Two bosons in a triple well, in one dimension

Two bosons (ħ = m = 1) move in the continuum on the whole line, in the potential v(x) = −3/cosh²((x + 2)/0.75) − 3/cosh²(x/0.75) − 3.5/cosh²((x − 2)/0.75). They have the softened dipolar repulsion w(r) = 1/(r² + 1)^(3/2). E is the lowest level, and E′ the second level.

Bounds, including those on v, orbital energies and Onsager's cost, are rounded outwards (lower ones down, upper ones up). Tabulated gaps come from the printed numbers.

Cutting the line at ±7 with Neumann conditions can only lower E, and v ≥ −0.001 outside. With one or two particles out there, their repulsion dropped and the rest bounded as below, the energy is at least −2.369 − 0.001 = −2.370 or −2 × 0.001 = −0.002. So a lower bound for |x| < 7 holds on the whole line, up to −2.370.

Inside the cuts, orbitals 1 to 4 have energies of at least −2.369, −2.056, −1.654, −0.461. Dropping w gives E ≥ −2 × 2.369 = −4.738.

Onsager: w is positive definite, so the two particles with countercharges 0.3, 0.6 and 0.7 at −2, 0 and 2 have energy ≥ 0, self-terms included. In place of their repulsion, v gains 0.3w(|x + 2|) + 0.6w(|x|) + 0.7w(|x − 2|), at a cost of ½(2 + 0.3² + 0.6² + 0.7²)w(0) + 0.6w(2) + 0.21w(4) ≤ 1.527. The new levels inside the cuts give E ≥ −2 × 1.791 − 1.527 = −5.109, worse than dropping w.

A preliminary trial state gives E ≤ −4.43. Bazley's inequality w ≥ P[P(w + c)⁻¹P]⁻¹P − c holds for any projection P and shift c > 0. If P keeps the orbital products with energy under the cutoff −4.43 + c, all others stay at or above −4.43, and a finite matrix gives the bound. For the orbitals (1,1) alone, ⟨w⟩ ≈ 0.451 would become 1/1.666 − 0.3 ≈ 0.300 at c = 0.3. The cutoff −4.13 keeps (1,1) and (1,2), where 1/(w + 0.3) ≈ [[1.666, −0.416], [−0.416, 1.916]]. From unrounded entries and orbital energies, H becomes [[−4.402, 0.138], [0.138, −4.172]], which gives −4.467. The best trial state's main configurations in the first eight orbitals have these uncertified weights.
orbitals | energy | in that matrix's lowest state | in the best trial state
(1,1) | −2 × 2.369 = −4.738 | 0.8204 | 0.7116
(1,2) | −2.369 − 2.056 = −4.425 | 0.1796 | 0.1994
(2,2) | −2 × 2.056 = −4.112 | left out | 0.0636
(1,3) | −2.369 − 1.654 = −4.023 | left out | 0.0153
(2,3) | −2.056 − 1.654 = −3.710 | left out | 0.0058
(3,3) | −2 × 1.654 = −3.308 | left out | 0.0027
(1,4) | −2.369 − 0.461 = −2.830 | left out | 0.0011
all others | – | under 0.0005 | 0.0005

Rayleigh–Ritz with walls at ±7 gives upper bounds, and gaps are relative to w's effect, 0.300.
c | cutoff | Neumann states | lower | upper | gap | time
0.3 | −4.13 | 2 | −4.47 | −4.36 | 37% | 30 ms
2 | −2.43 | 8 | −4.4392 | −4.4358 | 1.1% | 20 ms
5 | 0.57 | 48 | −4.43794 | −4.43759 | 0.12% | 30 ms
10 | 5.57 | 134 | −4.437846 | −4.437811 | 0.012% | 40 ms
30 | 25.57 | 458 | −4.4378380 | −4.4378356 | 0.00080% | 0.17 s
So −4.4378380 ≤ E ≤ −4.4378356. Even without w, the enclosures of the orbital energies would leave a gap of 1.4×10⁻⁶. Removing one particle leaves one particle in [−2.36815, −2.36814], costing 2.0696856 to 2.0696980.

The same method encloses the other states.
state | bound without w (inside the cuts) | main orbitals and weight | lower | upper | minus E
second level | −4.425 | (1,2), 53% | −4.1067260 | −4.1067231 | [0.3311096, 0.3311149]
third level | −4.112 | (2,2), 82% | −3.8151668 | −3.8151641 | [0.6226688, 0.6226739]

Other repulsions give:
w | E | E′ − E
0.1/(r² + 1)^(3/2) | [−4.69272, −4.69271] | [0.30685, 0.30687]
0.25/(r² + 1)^(3/2) | [−4.63333, −4.63332] | [0.30150, 0.30152]
0.5/(r² + 1)^(3/2) | [−4.55065, −4.55064] | [0.30207, 0.30209]
1.5/(r² + 1)^(3/2) | [−4.36924, −4.36923] | [0.37288, 0.37290]